Closed-form bounds for a C₁₅H₁₁ radical with three hexagons in the Hubbard model

The molecule is C₁₅H₁₁, with the SMILES [CH2]c1ccc2c(ccc3ccccc32)c1. Its 15 carbons, numbered in that order, have one π orbital each, and the 17 bonds are 1–2–…–14, 2–15, 5–14, 6–15 and 9–14. The Hamiltonian is H = −t Σ hᵢⱼ + U Σ nᵢ↑nᵢ↓, where hᵢⱼ = Σσ (c†ᵢσ cⱼσ + h.c.) hops along a bond. Here t = 1 and U = 2.4, so energies are in units of t.

We bracket E₀, the lowest energy of this finite lattice model with 15 π electrons, from the bond graph and its spectrum. Working figures are rounded, while bounds come from interval arithmetic.

Bounds are rounded outwards (lower ones down, upper ones up), and working figures to the nearest. Gaps and percentages come from the printed bounds.

The graph is bipartite, with the eight atoms 1, 3, 5, 7, 9, 11, 13 and 15 on one sublattice and seven on the other, so by Lieb's theorem the ground state has spin 1/2. Its adjacency matrix A has one zero eigenvalue, and the others are ±x, where y = x² solves y⁷ − 17y⁶ + 112y⁵ − 369y⁴ + 653y³ − 614y² + 279y − 46 = 0. So x = 2.4471, 2.0182, 1.5670, 1.4142, 1.1534, 0.8862 and 0.6063. Dropping the repulsion gives E₀ ≥ −2Σx ≥ −20.185.

Langer and Mattis's bound splits H − 9 by spin, into two copies of Tσ + 0.6Σsᵢ(nᵢσ − ½), where Tσ is one spin's hopping and sᵢ = 2nᵢ,−σ − 1 = ±1 is conserved. With s the diagonal matrix of those signs, each is at least −½tr√(A² + 0.36 − 0.6(As + sA)). Changing sign on one sublattice reverses only the last term, so by concavity it can be dropped:
E₀ ≥ 9 − tr√(A² + 0.36) ≈ 9 − 2(2.5196 + 2.1055 + 1.6779 + 1.5362 + 1.3001 + 1.0702 + 0.8530) − 0.6 = −13.7250, and the certified bound is E₀ ≥ −13.726.

Counting closed walks avoids the eigenvalues. From tr A² = 34, Jensen's inequality gives E₀ ≥ 9 − 15√(34/15 + 0.36) ≥ −15.311. The graph has 17 bonds, 24 two-bond paths, 33 three-bond paths, five three-armed stars and three 6-cycles, so tr A⁴ = 2×17 + 4×24 = 130 and tr A⁶ = 2×17 + 12×24 + 6×33 + 12×5 + 12×3 = 616. The Gauss rule with these moments of y = x² has nodes at the roots of 397y² − 2410y + 2022, 1.0056 and 5.0650, with weights 10.3401 and 4.6599. It can only overestimate √(y + 0.36), whose fourth derivative is negative, so E₀ ≥ −13.937, which recovers 87% of the 1.585 that Jensen lost.

For upper bounds, let the two spins fill the negative levels of −A with opposite staggered potentials ±Δ. At Δ = 0.5, with ω = √(x² + Δ²), each eigenvalue ±x contributes −x²/ω to the hopping energy and Δ/ω to the total staggered moment.

x | eigenvalues | ω | x²/ω | Δ/ω
2.4471 | 2 | 2.4977 | 2.3975 | 0.2002
2.0182 | 2 | 2.0792 | 1.9590 | 0.2405
1.5670 | 2 | 1.6448 | 1.4929 | 0.3040
1.4142 | 2 | 1.5000 | 1.3333 | 0.3333
1.1534 | 2 | 1.2571 | 1.0583 | 0.3977
0.8862 | 2 | 1.0175 | 0.7718 | 0.4914
0.6063 | 2 | 0.7859 | 0.4677 | 0.6362
0.0000 | 1 | 0.5000 | 0.0000 | 1.0000

The hopping energy is −18.9610, and the moment per atom is m = 0.41377. Each atom's double occupancy is (1 − mᵢ²)/4, and uneven moments only lower the total, so this spin-density wave's repulsion is at most 9(1 − m²) ≈ 7.4591, and E₀ ≤ −11.501. A self-consistent unrestricted determinant reaches −11.605, with |n↑ − n↓| = 0.78 (1), 0.48 (15), 0.42 (3), 0.38 (4, 7, 8), 0.34 (10), 0.33 (13), 0.31 (2, 12), 0.30 (5, 11), 0.27 (6), 0.25 (14) and 0.24 (9) on the atoms in brackets.

A product of singlets puts the six-electron ground state on the hexagons {2, 3, 4, 5, 6, 15} and {9, 10, 11, 12, 13, 14} (at most −4.9928 each) and the two-electron one on 7–8 (1.2 − √5.44 = −1.1324), and leaves one electron on atom 1. The other four bonds average to zero, so E₀ ≤ −11.117.

With the unrestricted determinant, −13.726 ≤ E₀ ≤ −11.605, a gap of 18% of that state's binding energy from separate atoms. Redoing the closed-form constructions at other U gives:

U | E₀ ≥ | ≤ spin-density wave | ≤ product of singlets | gap to the best of these
0.5 | −18.527 | −18.318 | −16.315 | 1.1%
1 | −17.047 | −16.462 | −14.763 | 3.6%
2 | −14.565 | −12.827 | −12.054 | 14%
4 | −11.038 | −7.798 | −8.165 | 35%
8 | −7.157 | −4.151 | −4.568 | 57%
16 | −4.028 | −2.112 | −2.366 | 70%